Diffusion coefficient of a two-lane exclusion process

Each site of an infinite chain is a rung, with no particle (0), one in the upper (U) or lower (L) lane, or both (2). Strings of adjacent sites change at these rates:
U0 ⇌ 0U: 1 both ways
UL ⇌ 02: 2 both ways
20 ⇌ LU: 2 both ways
2L ⇌ L2: 4 both ways
U ⇌ L: 1 forward, 2 back
In equilibrium the sites are independent, and 0, U, L, 2 have probabilities 1/6, 1/3, 1/6, 1/3. Particles are conserved, so there is no gap: if nothing else is conserved, hydrodynamics predicts that a wave of small wave number k relaxes at the rate Dk². Bound the Green–Kubo coefficient D.

Bounds are rounded outwards (lower ones down, upper ones up). Percentages come from the printed bounds, and the one after “at least” is rounded down.

The density is 7/6, and the particle number's variance per site is χ = 17/36. By the Varadhan–Spohn formula, Dχ is the infimum of ΣPc(d + δG)². The sum is over the forward moves, of probability P, rate c and particle displacement d, and δG is the change in any weighted count G of local patterns. G = 0 gives Dχ ≤ (1/18) + (1/18)(2) + (1/18)(2) + (1/18)(4) = 1/2, so D ≤ 18/17.

Upper bounds. Let N count a pattern, with * for any site. Scaling one count optimally removes b²/A, where b = ΣPc·d·δG and A = ΣPc·δG². For G = N(2U) − N(U2), the flux Pc splits by (d, δG), apart from (0, 0), as (0, −1): 2/27, (0, 1): 2/27, (1, −2): 1/162, (1, −1): 2/27, (1, 0): 20/81, (1, 1): 4/27, (1, 2): 2/81. The distinct gains from a pattern of up to 2 sites that contains no 0, alone or less its mirror image:
G | b | A | D ≤
N(UL) | 1/36 | 127/324 | 1.055
N(U2) | −1/18 | 41/162 | 1.033
N(L2) | 1/18 | 49/162 | 1.038
N(LU) − N(UL) | −1/18 | 169/324 | 1.047
N(2U) − N(U2) | 1/9 | 40/81 | 1.006
N(2L) − N(L2) | −1/9 | 16/27 | 1.015
Together, N(2U) − N(U2), N(LU) − N(UL) and N(2L) − N(L2) have A = [[160,−118,−132], [−118,169,138], [−132,138,192]]/324 and b = (1/9, −1/18, −1/9). The weights −A⁻¹b = (−0.225, −0.187, 0.167) remove b·A⁻¹b, and give D ≤ 0.9886.

Lower bounds. Take other reversible rates a, of either sign, on the same moves, such that forward minus backward rates in a window equal h(window less its last site) − h(window less its first). Then ΣPa·δG = 0 for every G, and Cauchy–Schwarz gives Dχ ≥ (ΣPad)²/Σ(Pa²/c).
With each rule padded to 2 sites (an odd extra site goes on the right), take a = 1 for U0→0U, 1 for UL→02, 1 for 20→LU, 1 for 2L→L2, and otherwise 0. Then h = [U] + [2], where brackets test a pattern. So Dχ ≥ (2/9)²/(1/8), and D ≥ 128/153.
With each rule padded to 3 sites (an odd extra site goes on the right), take a = 8 for U00→0U0, 8 for U0U→0UU, 8 for U0L→0UL, 8 for U02→0U2, 11 for UL0→020, 11 for ULU→02U, 11 for ULL→02L, 11 for UL2→022, 11 for 200→LU0, 11 for 20U→LUU, 11 for 20L→LUL, 11 for 202→LU2, 17 for 2L0→L20, 17 for 2LU→L2U, 17 for 2LL→L2L, 17 for 2L2→L22, −1 for 0UU→0LU, −1 for 0UL→0LL, −3 for 0U2→0L2, 1 for UU0→UL0, −2 for UU2→UL2, 1 for LU0→LL0, −2 for LU2→LL2, 3 for 2U0→2L0, 2 for 2UU→2LU, 2 for 2UL→2LL, and otherwise 0. Then h = 8[U*] + [UU] + [UL] + 3[U2] − 2[LU] − 2[LL] − 6[L2] + 11[2*]. So Dχ ≥ (47/18)²/(121/8), and D ≥ 0.9545.

Optimizing over all patterns, or all such rates, within a window:
sites | independent choices of a | D ≥ | D ≤ | seconds
2 | 1 | 0.8366 | 0.9886 | <0.01
3 | 3 | 0.9546 | 0.9810 | 0.03
4 | 15 | 0.9626 | 0.9800 | 0.8
5 | 59 | 0.9770 | – | 1

So 0.9770 ≤ D ≤ 0.9800, a width of 0.31% of the upper bound. The uncorrelated estimate G = 0 is too high by at least 8.0%. With the same rates at other densities (a on 4 sites, G on 3):
density | bound from G = 0 | D ≥ | D ≤
31/110 | 0.7539 | 0.7282 | 0.7313
13/20 | 0.8772 | 0.8162 | 0.8250
45/28 | 1.210 | 1.126 | 1.148
351/190 | 1.287 | 1.243 | 1.256